Density-matrix bounds for HMgSeH as Se–Mg–H1 bends, (4e, 4o)

The model geometry is planar Cs, with these bond lengths in Å: Mg–Se 2.44; Mg–H1 1.69; Se–H2 1.46. Angles: Se–Mg–H1 180°, H2–Se–Mg 90°. From there the angle Se–Mg–H1 is set to θ = 90°, 105°, 120°, 135°, 150°, 165° and 180°, the two arms turning rigidly in the molecular plane, so that the dihedral H2–Se–Mg–H1 is 0°. At each point H is the Coulomb Hamiltonian of 4 electrons in the 4 natural orbitals of a ¹A′ CASSCF/cc-pVDZ solution, with 22 inner orbitals (17 a′, 5 a″) kept full. This finite model is defined by its integrals in double precision, and its lower bounds say nothing about the continuum.

Orbitals at 165° (Cs labels; main atomic weights; outer means beyond the valence shells):
1 (a″): Se 4pπ
2 (a′): on Se; Se 4p 83%
3 (a′): partly outer
4 (a″): outer Se d

E(θ) is H's lowest singlet eigenvalue, in millihartree (mEh) from −2600.615 hartree. The correlation energy will mean its depth below the restricted Hartree–Fock solution of H that is reached from Φ, the closed-shell determinant of these orbitals with most weight in that state. How do the lower bounds hold up along this path, and do MP2 or coupled cluster fall below them?

Energy bounds are rounded outwards (lower ones down, upper ones up), and MP2, CCSD and CCSD(T) energies towards E. The bounds' gaps, and the percentages that follow, come from the printed numbers, and are rounded up where marked ≤.

⟨H⟩ is linear in the one- and two-electron density matrices (the moments), so its minimum under conditions that every state obeys is a lower bound, here certified in interval arithmetic. The minimizing moments are called the optimum. With annihilators a, occupations n = a†a and their total N, ⟨B†B⟩ ≥ 0 for any linear combination B of monomials aa (D), a†a† (Q) or a†a (G). For aaa (T1) or a†aa (T2), the three-electron terms cancel in ⟨B†B + BB†⟩ ≥ 0. The moments are spin-invariant, and obey the sum rules ⟨X(N − 4)⟩ = ⟨XS_z⟩ = 0 for X = 1 or a†a.

Full CI gives the trial state Ψ (¹A′), which is numerically exact, so the gaps below are the lower bounds' own slack.
θ | natural occupations | weight of Φ | correlation energy | E ≤
90° | 1.99 1.98 0.02 0.02 | 0.98 | 23.5 | 30.319
105° | 1.99 1.98 0.02 0.02 | 0.98 | 23.5 | 10.079
120° | 1.99 1.98 0.02 0.02 | 0.98 | 23.6 | −3.856
135° | 1.99 1.98 0.02 0.02 | 0.98 | 23.7 | −13.614
150° | 1.99 1.98 0.02 0.02 | 0.98 | 23.8 | −20.202
165° | 1.99 1.98 0.02 0.02 | 0.98 | 23.9 | −24.077
180° | 1.99 1.98 0.02 0.02 | 0.98 | 24.0 | −25.373

Lower bounds, with each gap as a share of the correlation energy:
θ | DQ | DQG | DQG+T1 | DQG+T1+T2
90° | −21.8 (222%) | 29.899 (1.8%) | 30.238 (0.34%) | 30.316 (0.013%)
105° | −42.2 (222%) | 9.653 (1.8%) | 10.000 (0.34%) | 10.077 (≤ 0.0086%)
120° | −56.2 (222%) | −4.289 (1.8%) | −3.936 (0.34%) | −3.858 (≤ 0.0085%)
135° | −66.1 (221%) | −14.054 (1.9%) | −13.695 (0.34%) | −13.616 (≤ 0.0085%)
150° | −72.8 (221%) | −20.650 (1.9%) | −20.285 (0.35%) | −20.203 (≤ 0.0043%)
165° | −76.8 (221%) | −24.535 (1.9%) | −24.163 (0.36%) | −24.078 (≤ 0.0042%)
180° | −78.2 (220%) | −25.842 (2.0%) | −25.462 (0.37%) | −25.374 (≤ 0.0042%)
mean seconds | 0.03 | 0.06 | 0.07 | 0.2

Next is the DQG optimum, uncertified. An eigenvalue is the least value of a condition's mean square over B with coefficients of norm 1 (– if above −10⁻⁵).
θ | DQG gap | largest difference from Ψ's occupations | T1 eigenvalue | T2 eigenvalue | gap closed by T1
90° | 0.420 | 0.0015 | −0.0024 | −0.0040 | 81%
105° | 0.426 | 0.0015 | −0.0023 | −0.0040 | 81%
120° | 0.433 | 0.0015 | −0.0023 | −0.0039 | 82%
135° | 0.440 | 0.0016 | −0.0023 | −0.0039 | 82%
150° | 0.448 | 0.0017 | −0.0023 | −0.0039 | 81%
165° | 0.458 | 0.0018 | −0.0023 | −0.0039 | 81%
180° | 0.469 | 0.0019 | −0.0022 | −0.0037 | 81%

At 90°, Ψ has the leading weights |2200⟩ 0.983, |1111⟩ 0.0071, |2020⟩ 0.0045 (digits are occupations of that point's natural orbitals, in order). The DQG optimum violates T1, for example on orbitals 2 [on Se], 3 [outer] and 4 [outer Se d]. Take B₁ = a₄↓a₄↑a₂↑ and B₂ = a₃↓a₃↑a₂↑ (braces are anticommutators).
rounded mean of | Ψ | DQG
{B₁†, B₁} = n₂↑n₄↑n₄↓ + (1−n₂↑)(1−n₄↑)(1−n₄↓) = 1 − n₂↑ − n₄↑ − n₄↓ + n₂↑n₄↑ + n₂↑n₄↓ + n₄↑n₄↓ | 0.0070 | 0.0054
{B₂†, B₂} = n₂↑n₃↑n₃↓ + (1−n₂↑)(1−n₃↑)(1−n₃↓) | 0.0033 | 0.0017
{B₁†, B₂} = [n₂↑ + (1−n₂↑)]a†₄↑a†₄↓a₃↓a₃↑ = a†₄↑a†₄↓a₃↓a₃↑ | 0.0048 | 0.0050
In the last column the cross term's size exceeds the Cauchy–Schwarz limit √(0.0054×0.0017) = 0.0030. For B = B₁ − B₂, ⟨B†B + BB†⟩ = 0.0054 + 0.0017 − 2×0.0050 = −0.0029, against 0.0007 in Ψ. Alone, this 2×2 block gives E ≥ 29.910, closing 2.6% of the gap.

At 165°, Ψ has the leading weights |2200⟩ 0.982, |1111⟩ 0.0071, |2020⟩ 0.0050. The DQG optimum violates T1, for example on orbitals 2 [on Se], 3 [partly outer] and 4 [outer Se d]. Take B₁ = a₄↓a₄↑a₂↑ and B₂ = a₃↓a₃↑a₂↑.
rounded mean of | Ψ | DQG
{B₁†, B₁} = n₂↑n₄↑n₄↓ + (1−n₂↑)(1−n₄↑)(1−n₄↓) = 1 − n₂↑ − n₄↑ − n₄↓ + n₂↑n₄↑ + n₂↑n₄↓ + n₄↑n₄↓ | 0.0074 | 0.0059
{B₂†, B₂} = n₂↑n₃↑n₃↓ + (1−n₂↑)(1−n₃↑)(1−n₃↓) | 0.0032 | 0.0018
{B₁†, B₂} = [n₂↑ + (1−n₂↑)]a†₄↑a†₄↓a₃↓a₃↑ = a†₄↑a†₄↓a₃↓a₃↑ | 0.0048 | 0.0052
In the last column the cross term's size exceeds the Cauchy–Schwarz limit √(0.0059×0.0018) = 0.0033. For B = B₁ − B₂, ⟨B†B + BB†⟩ = 0.0059 + 0.0018 − 2×0.0052 = −0.0027, against 0.0010 in Ψ. Alone, this 2×2 block gives E ≥ −24.515, closing 4.4% of the gap.

At 180°, where the DQG gap is largest in mEh, Ψ has the leading weights |2200⟩ 0.982, |1111⟩ 0.0071, |2020⟩ 0.0051. The DQG optimum violates T1, for example on orbitals 2 [on Se], 3 [partly outer] and 4 [outer Se d]. Take B₁ = a₄↓a₄↑a₂↑ and B₂ = a₃↓a₃↑a₂↑.
rounded mean of | Ψ | DQG
{B₁†, B₁} = n₂↑n₄↑n₄↓ + (1−n₂↑)(1−n₄↑)(1−n₄↓) = 1 − n₂↑ − n₄↑ − n₄↓ + n₂↑n₄↑ + n₂↑n₄↓ + n₄↑n₄↓ | 0.0075 | 0.0062
{B₂†, B₂} = n₂↑n₃↑n₃↓ + (1−n₂↑)(1−n₃↑)(1−n₃↓) | 0.0031 | 0.0019
{B₁†, B₂} = [n₂↑ + (1−n₂↑)]a†₄↑a†₄↓a₃↓a₃↑ = a†₄↑a†₄↓a₃↓a₃↑ | 0.0048 | 0.0053
In the last column the cross term's size exceeds the Cauchy–Schwarz limit √(0.0062×0.0019) = 0.0034. For B = B₁ − B₂, ⟨B†B + BB†⟩ = 0.0062 + 0.0019 − 2×0.0053 = −0.0025, against 0.0010 in Ψ. Alone, this 2×2 block gives E ≥ −25.821, closing 4.5% of the gap.

MP2, CCSD (iterated from the CISD amplitudes) and CCSD(T) are floating-point values for the same H, on the restricted Hartree–Fock solution that Φ relaxes to.
θ | HOMO–LUMO gap (hartree) | MP2 | CCSD | CCSD(T)
90° | 0.80 | 35.2 | 30.348 | 30.347
105° | 0.80 | 14.9 | 10.108 | 10.107
120° | 0.80 | 1.0 | −3.828 | −3.829
135° | 0.80 | −8.7 | −13.585 | −13.586
150° | 0.80 | −15.3 | −20.173 | −20.174
165° | 0.79 | −19.1 | −24.047 | −24.048
180° | 0.78 | −20.4 | −25.342 | −25.344
All the values shown lie above the upper bounds, and so above E.

One point's lower bound and another's upper bound enclose E(90°) − E(180°), which the trial energies put at 55.692.
conditions | at least | at most | width over that
DQG | 29.899 − (−25.373) = 55.272 | 30.319 − (−25.842) = 56.161 | 1.6%
DQG+T1 | 30.238 − (−25.373) = 55.611 | 30.319 − (−25.462) = 55.781 | 0.31%
DQG+T1+T2 | 30.316 − (−25.373) = 55.689 | 30.319 − (−25.374) = 55.693 | 0.0072%
DQG proves that 180° is the lowest of these points in this orbital space, whereas DQ cannot rule out 105°, 120°, 135°, 150° or 165°.